Uncertainty principles compared for a quadratic-plus-quartic potential in four dimensions

(a) A particle in four dimensions has H = −∇² + V with V = r⁴/2 + r²/4 (ħ²/2m = 1). E₀ is its lowest energy. Find which inequalities for the kinetic energy T bound E₀, and how well.
(b) E₀ is its lowest energy with angular momentum ℓ = 1. The rest is as in (a).
(c) E₀ is its lowest energy with angular momentum ℓ = 2. The rest is as in (a).

Bounds are rounded outwards (lower ones down, upper ones up). Gaps and percentages come from the rounded numbers as printed.

(a) The ground state has no node, so work among radial states. Here ∇²ψ = ψ″ + 3ψ′/r, with weight r³.

The radial field r^q has divergence (q + 3)r^(q − 1), so Cauchy–Schwarz gives 4T⟨r^(2q)⟩ ≥ (q + 3)²⟨r^(q − 1)⟩². The power means ⟨r^k⟩^(1/k) grow with k.

Hardy, q = −1. T ≥ ⟨1/r²⟩, so H ≥ U = r⁴/2 + r²/4 + 1/r², and
  r²(U − 55/32) = r⁶/2 + r⁴/4 − 55r²/32 + 1 = (1/2)r²(r² − 3/4)² + (r² − 1)² ≥ 0
gives E₀ ≥ 55/32 > 1.7187.

Coulomb, q = 0. With s = 1/⟨1/r⟩, T ≥ 9/(4s²), while ⟨r⁴⟩ ≥ s⁴ and ⟨r²⟩ ≥ s². So ⟨H⟩ ≥ F = s⁴/2 + s²/4 + 9/(4s²), and
  s²(F − 23/8) = s⁶/2 + s⁴/4 − 23s²/8 + 9/4 = (s² − 5/4)²(s²/2 + 45/32) + (3/32)(s² − 3/4)² ≥ 0
gives E₀ ≥ 23/8 = 2.875.

Heisenberg, q = 1. With s = √⟨r²⟩, T ≥ 4/s², while ⟨r⁴⟩ ≥ s⁴ and ⟨r²⟩ = s². So ⟨H⟩ ≥ F = s⁴/2 + s²/4 + 4/s², and
  s²(F − 33/8) = s⁶/2 + s⁴/4 − 33s²/8 + 4 = (s² − 3/2)²(s²/2 + 7/4) + 1/16 ≥ 0
gives E₀ ≥ 33/8 = 4.125.

Upper bound. The mean energy of any trial state is at least E₀. The state ψ = e^(−ar²/2) has ⟨rⁿ⁺²⟩/⟨rⁿ⟩ = (n + 4)/(2a), and kinetic energy 2a. So ⟨H⟩ = 2a + 3/a² + 1/(2a), which has a minimum near a = 1.50, and a = 3/2 gives E₀ ≤ 3 + 4/3 + 1/3 = 14/3 < 4.6667.

A more flexible state does better. Take ψ = (1 + r²/2)φ with φ = e^(−r²), so that ψ′/φ = −r³ − r. Averaging over the normalized φ², ⟨rⁿ⁺²⟩/⟨rⁿ⟩ = (n + 4)/4, so ⟨r²⟩ = 1, ⟨r⁴⟩ = 3/2, ⟨r⁶⟩ = 3 and ⟨r⁸⟩ = 15/2. Then
  norm = ⟨r⁴/4 + r² + 1⟩ = 3/8 + 1 + 1 = 19/8
  kinetic = ⟨r⁶ + 2r⁴ + r²⟩ = 3 + 3 + 1 = 7
  potential = ⟨r⁸/8 + 9r⁶/16 + 3r⁴/4 + r²/4⟩ = 15/16 + 27/16 + 9/8 + 1/4 = 4
and E₀ ≤ (7 + 4)/(19/8) = 88/19 < 4.6316.

So 4.1250 ≤ E₀ ≤ 4.6316, a gap of 11% of the zero-point energy. Numerically (uncertified) E₀ ≈ 4.62865. On the same scale the lower bounds 1.7187, 2.8750 and 4.1250 miss it by 63%, 38% and 11%, and the upper bounds 4.6667 and 4.6316 by 0.82% and 0.064%.

(b) Writing ψ = rYf(r), with Y a spherical harmonic, makes f a radial function in 6 dimensions, with ∇²f = f″ + 5f′/r and weight r⁵.

The radial field r^q has divergence (q + 5)r^(q − 1), so Cauchy–Schwarz gives 4T⟨r^(2q)⟩ ≥ (q + 5)²⟨r^(q − 1)⟩².

Hardy, q = −1. T ≥ 4⟨1/r²⟩, so H ≥ U = r⁴/2 + r²/4 + 4/r², and
  r²(U − 33/8) = r⁶/2 + r⁴/4 − 33r²/8 + 4 = (r² − 3/2)²(r²/2 + 7/4) + 1/16 ≥ 0
gives E₀ ≥ 33/8 = 4.125.

Coulomb, q = 0. With s = 1/⟨1/r⟩, T ≥ 25/(4s²), while ⟨r⁴⟩ ≥ s⁴ and ⟨r²⟩ ≥ s². So ⟨H⟩ ≥ F = s⁴/2 + s²/4 + 25/(4s²), and
  s²(F − 11/2) = s⁶/2 + s⁴/4 − 11s²/2 + 25/4 = (1/2)s²(s² − 2)² + (9/4)(s² − 5/3)² ≥ 0
gives E₀ ≥ 11/2 = 5.5.

Heisenberg, q = 1. With s = √⟨r²⟩, T ≥ 9/s², while ⟨r⁴⟩ ≥ s⁴ and ⟨r²⟩ = s². So ⟨H⟩ ≥ F = s⁴/2 + s²/4 + 9/s², and
  s²(F − 7) = s⁶/2 + s⁴/4 − 7s² + 9 = (s² − 2)²(s²/2 + 9/4) ≥ 0
gives E₀ ≥ 7.

Upper bound. The state f = e^(−ar²/2) has ⟨rⁿ⁺²⟩/⟨rⁿ⟩ = (n + 6)/(2a), and kinetic energy 3a. So ⟨H⟩ = 3a + 6/a² + 3/(4a), which has a minimum near a = 1.64, and a = 5/3 gives E₀ ≤ 5 + 54/25 + 9/20 = 761/100 = 7.61.

A more flexible state does better. Take f = (1 + 3r²/5)φ with φ = e^(−21r²/20), so that f′/φ = −63r³/50 − 9r/10. Averaging over the normalized φ², ⟨rⁿ⁺²⟩/⟨rⁿ⟩ = 5(n + 6)/21, so ⟨r²⟩ = 10/7, ⟨r⁴⟩ = 400/147, ⟨r⁶⟩ = 20000/3087 and ⟨r⁸⟩ = 400000/21609. Then
  norm = ⟨9r⁴/25 + 6r²/5 + 1⟩ = 48/49 + 12/7 + 1 = 181/49
  kinetic = ⟨3969r⁶/2500 + 567r⁴/250 + 81r²/100⟩ = 72/7 + 216/35 + 81/70 = 1233/70
  potential = ⟨9r⁸/50 + 69r⁶/100 + 4r⁴/5 + r²/4⟩ = 8000/2401 + 4600/1029 + 320/147 + 5/14 = 49635/4802
and E₀ ≤ (1233/70 + 49635/4802)/(181/49) < 7.567.

So 7.000 ≤ E₀ ≤ 7.567, a gap of 7.5% of the height above the bottom of the well. Numerically (uncertified) E₀ ≈ 7.5588. On the same scale the lower bounds 4.125, 5.500 and 7.000 miss it by 45%, 27% and 7.4%, and the upper bounds 7.610 and 7.567 by 0.68% and 0.11%.

(c) Writing ψ = r²Yf(r), with Y a spherical harmonic, makes f a radial function in 8 dimensions, with ∇²f = f″ + 7f′/r and weight r⁷.

The radial field r^q has divergence (q + 7)r^(q − 1), so Cauchy–Schwarz gives 4T⟨r^(2q)⟩ ≥ (q + 7)²⟨r^(q − 1)⟩².

Hardy, q = −1. T ≥ 9⟨1/r²⟩, so H ≥ U = r⁴/2 + r²/4 + 9/r², and
  r²(U − 7) = r⁶/2 + r⁴/4 − 7r² + 9 = (r² − 2)²(r²/2 + 9/4) ≥ 0
gives E₀ ≥ 7.

Coulomb, q = 0. With s = 1/⟨1/r⟩, T ≥ 49/(4s²), while ⟨r⁴⟩ ≥ s⁴ and ⟨r²⟩ ≥ s². So ⟨H⟩ ≥ F = s⁴/2 + s²/4 + 49/(4s²), and
  s²(F − 17/2) = s⁶/2 + s⁴/4 − 17s²/2 + 49/4 = (1/2)s²(s² − 2)² + (9/4)(s² − 7/3)² ≥ 0
gives E₀ ≥ 17/2 = 8.5.

Heisenberg, q = 1. With s = √⟨r²⟩, T ≥ 16/s², while ⟨r⁴⟩ ≥ s⁴ and ⟨r²⟩ = s². So ⟨H⟩ ≥ F = s⁴/2 + s²/4 + 16/s², and
  s²(F − 81/8) = s⁶/2 + s⁴/4 − 81s²/8 + 16 = (s² − 5/2)²(s²/2 + 7/4) + (s² − 9/4)² ≥ 0
gives E₀ ≥ 81/8 = 10.125.

Upper bound. The state f = e^(−ar²/2) has ⟨rⁿ⁺²⟩/⟨rⁿ⟩ = (n + 8)/(2a), and kinetic energy 4a. So ⟨H⟩ = 4a + 10/a² + 1/a, which has a minimum near a = 1.76, and a = 7/4 gives E₀ ≤ 7 + 160/49 + 4/7 = 531/49 < 10.8368.

A more flexible state does better. Take f = (1 + 3r²/4)φ with φ = e^(−9r²/8), so that f′/φ = −27r³/16 − 3r/4. Averaging over the normalized φ², ⟨rⁿ⁺²⟩/⟨rⁿ⟩ = 2(n + 8)/9, so ⟨r²⟩ = 16/9, ⟨r⁴⟩ = 320/81, ⟨r⁶⟩ = 2560/243 and ⟨r⁸⟩ = 71680/2187. Then
  norm = ⟨9r⁴/16 + 3r²/2 + 1⟩ = 20/9 + 8/3 + 1 = 53/9
  kinetic = ⟨729r⁶/256 + 81r⁴/32 + 9r²/16⟩ = 30 + 10 + 1 = 41
  potential = ⟨9r⁸/32 + 57r⁶/64 + 7r⁴/8 + r²/4⟩ = 2240/243 + 760/81 + 280/81 + 4/9 = 5468/243
and E₀ ≤ (41 + 5468/243)/(53/9) = 15431/1431 < 10.7834.

So 10.1250 ≤ E₀ ≤ 10.7834, a gap of 6.1% of the height above the bottom of the well. Numerically (uncertified) E₀ ≈ 10.77806. On the same scale the lower bounds 7.0000, 8.5000 and 10.1250 miss it by 35%, 21% and 6.1%, and the upper bounds 10.8368 and 10.7834 by 0.54% and 0.050%.